Building the Kantorovich potential of five electrons on 13 sites of a square lattice

A finite lattice model has five electrons, at most one per site. The sites are A (3,0), B (2,1), C (3,1), D (4,1), E (2,2), F (3,2), G (0,3), H (1,3), J (2,3), K (3,3), L (2,4), M (3,4), P (2,5):

        A
      B C D
      E F
  G H J K
      L M
      P

The gate-screened pair energy 120(1/r − 1/√(r² + 9)) is rounded to w = 82, 49, 27, 22, 13, 12, 10, 8, 6, 6, 5, 5, 3 at squared distances r² = 1, 2, 4, 5, 8, 9, 10, 13, 16, 17, 18, 20, 26. The mean occupations are ρ = A 0.55, B 0.25, C 0.3, D 0.35, E 0.15, F 0.15, G 0.55, H 0.55, J 0.5, K 0.45, L 0.5, M 0.55, P 0.15. A plan is a mixture of configurations (lists of occupied sites) with these means, and V is the least mean repulsion of any plan. No quantum state with these occupations has less.

The pair energies are
   B  C  D  E  F  G  H  J  K  L  M  P
A 49 82 49 22 27  5  8 10 12  6  6  3
B    82 27 82 49 13 22 27 22 12 10  6
C       82 49 82  8 13 22 27 10 12  6
D          22 49  5  8 13 22  8 10  5
E             82 22 49 82 49 27 22 12
F                10 22 49 82 22 27 10
G                   82 27 12 22 10 13
H                      82 27 49 22 22
J                         82 82 49 27
K                            49 82 22
L                               82 82
M                                  49

Given any potential u on the sites, call a configuration's repulsion minus its sum of u its net energy. If c is the lowest of the 1287 net energies, averaging gives V ≥ c + Σ u_i ρ_i. Start from the Hartree potential Σ_{j≠i} w_ij ρ_j, rounded: u = A 86, B 136, C 161, D 103, E 197, F 188, G 97, H 165, J 212, K 183, L 179, M 148, P 121. The lowest is CEHKP, with c = 276 − 161 − 197 − 165 − 183 − 121 = −551, so V ≥ −551 + 744.9 = 193.9.

If every lowest configuration has at most k electrons in a set S, but ρ(S) > k, raising u on S by δ gains δ(ρ(S) − k), until a fuller configuration ties. Each step scans many sets for an S with a large gain. It lists the configurations that are lowest, then one that ties with them soonest and its present net energy.
1. S = ADHJLM has ρ = 3 but gets 1 from CEHKP. CEHKL has 2 there, at 349 − 161 − 197 − 165 − 183 − 179 = −536, so δ = 15. Now u = (101, 136, 161, 118, 197, 188, 97, 180, 227, 183, 194, 163, 121), c = −566, V ≥ 223.9.
2. S = ACDGJKLMP has ρ = 3.9 but gets 3 from CEHKL, CEHKP, CEHMP. CEGKL has 4 there, at 275 − 161 − 197 − 97 − 183 − 194 = −557, so δ = 9. Now u = (110, 136, 170, 127, 197, 188, 106, 180, 236, 192, 203, 172, 130), c = −593, V ≥ 232.
3. S = ACDGH has ρ = 2.3 but gets 2 from CEGKL, CEHKL, CEHKP, CEHMP. CDHKL has 3 there, at 295 − 170 − 127 − 180 − 192 − 203 = −577, so δ = 16. Now u = (126, 136, 186, 143, 197, 188, 122, 196, 236, 192, 203, 172, 130), c = −625, V ≥ 236.8.
4. S = GH has ρ = 1.1 but gets 1 from CDHKL, CEGKL, CEHKL, CEHKP, CEHMP. CGHKL has 2 there, at 299 − 186 − 122 − 196 − 192 − 203 = −600, so δ = 25. Now u = (126, 136, 186, 143, 197, 188, 147, 221, 236, 192, 203, 172, 130), c = −650, V ≥ 239.3.
5. S = ABEGHJKLMP has ρ = 4.2 but gets at most 4 from CDHKL, CEGKL, CEHKL, CEHKP, CEHMP, CGHKL. AEHKL has 5 there, at 298 − 126 − 197 − 221 − 192 − 203 = −641, so δ = 9. Now u = (135, 145, 186, 143, 206, 188, 156, 230, 245, 201, 212, 181, 139), c = −686, V ≥ 241.1.
6. S = ABCDEGHJLM has ρ = 4.25 but gets at most 4 from AEHKL, CEGKL, CEHKL, CEHKP, CEHMP, CGHKL. CEHLM has 5 there, at 335 − 186 − 206 − 230 − 212 − 181 = −680, so δ = 6. Now u = (141, 151, 192, 149, 212, 188, 162, 236, 251, 201, 218, 187, 139), c = −710, V ≥ 242.6.
7. S = ABGHJKLMP has ρ = 4.05 but gets at most 4 from AEHKL, CEGKL, CEHKL, CEHLM, CEHMP, CGHKL. ABHKL has 5 there, at 256 − 141 − 151 − 236 − 201 − 218 = −691, so δ = 19. Now u = (160, 170, 192, 149, 212, 188, 181, 255, 270, 220, 237, 206, 158), c = −786, V ≥ 243.55.
8. S = ACDHJMP has ρ = 2.95 but gets 2 from ABHKL, AEHKL, CGHKL. ADHJM has 5 there, at 257 − 160 − 149 − 255 − 270 − 206 = −783, so δ = 3/3 = 1. Now u = (161, 170, 193, 150, 212, 188, 181, 256, 271, 220, 237, 207, 159), c = −788, V ≥ 244.5.
9. S = LM has ρ = 1.05 but gets 1 from ABHKL, ADHJM, AEHKL, AFGJM, BDGJM, CGHKL, CGJMP. AEHLM has 2 there, at 293 − 161 − 212 − 256 − 237 − 207 = −780, so δ = 8. Now u = (161, 170, 193, 150, 212, 188, 181, 256, 271, 220, 245, 215, 159), c = −796, V ≥ 244.9.
10. S = ADGLP has ρ = 2.1 but gets 2 from ABHKL, ADHJM, AEHKL, AEHLM, AFGJM, BDGJM, CGHKL, CGJMP. ADGJM has 3 there, at 184 − 161 − 150 − 181 − 271 − 215 = −794, so δ = 2. Now u = (163, 170, 193, 152, 212, 188, 183, 256, 271, 220, 247, 215, 161), c = −800, V ≥ 245.1.

No set is short now, yet the lowest configurations still can't be mixed into ρ. Maximizing over all potentials at once, a linear program, gives u = (166, 174, 201, 156, 216, 193, 182, 256, 263, 206, 239, 201, 161), c = −785 and V ≥ 245.35. Its lowest configurations do yield a plan, which attains that bound:
probability | configuration | repulsion | sum of u
0.15 | AFGJM | 27 + 5 + 10 + 6 + 10 + 49 + 27 + 27 + 10 + 49 = 220 | 1005
0.15 | BDGJM | 27 + 13 + 27 + 10 + 5 + 13 + 10 + 27 + 10 + 49 = 191 | 976
0.15 | CGJMP | 8 + 22 + 12 + 6 + 27 + 10 + 13 + 49 + 27 + 49 = 223 | 1008
0.1 | ADHKL | 49 + 8 + 12 + 6 + 8 + 22 + 8 + 27 + 49 + 49 = 238 | 1023
0.1 | AEHKL | 22 + 8 + 12 + 6 + 49 + 49 + 27 + 27 + 49 + 49 = 298 | 1083
0.1 | CGHKL | 8 + 13 + 27 + 10 + 82 + 12 + 22 + 27 + 49 + 49 = 299 | 1084
0.05 | ABHKL | 49 + 8 + 12 + 6 + 22 + 22 + 12 + 27 + 49 + 49 = 256 | 1041
0.05 | ACHKL | 82 + 8 + 12 + 6 + 13 + 27 + 10 + 27 + 49 + 49 = 283 | 1068
0.05 | ADHJM | 49 + 8 + 10 + 6 + 8 + 13 + 10 + 82 + 22 + 49 = 257 | 1042
0.05 | AEHLM | 22 + 8 + 6 + 6 + 49 + 27 + 22 + 49 + 22 + 82 = 293 | 1078
0.05 | BDHKL | 27 + 22 + 22 + 12 + 8 + 22 + 8 + 27 + 49 + 49 = 246 | 1031
Hence V = 0.15·220 + 0.15·191 + 0.15·223 + 0.1·238 + 0.1·298 + 0.1·299 + 0.05·256 + 0.05·283 + 0.05·257 + 0.05·293 + 0.05·246 = 245.35, which is 126.91 below the mean field, Σ_{i<j} w_ij ρ_i ρ_j ≈ 372.26. Relative to that 126.91, the gap was 41% initially, 11% after step 2, 3.3% after step 5, 0.67% after step 8 and 0.20% after step 10.

Other starting points would have given:
trial potential | u, rounded | lowest | V ≥ | gap
zero | 0, 0, 0, 0, 0, 0, 0, 0, 0, 0, 0, 0, 0 | BDGKP | 147 | 77%
the Fermi–Amaldi potential, 4/5 of Σ_{j≠i} w_ij ρ_j | 69, 109, 129, 82, 157, 150, 78, 132, 170, 146, 143, 118, 96 | CEGKP | 209.65 | 28%
the potential of ρ less the one unit of charge nearest the site (its own first) | 54, 84, 104, 61, 127, 118, 61, 129, 171, 138, 138, 111, 62 | BDHKL | 227.45 | 14%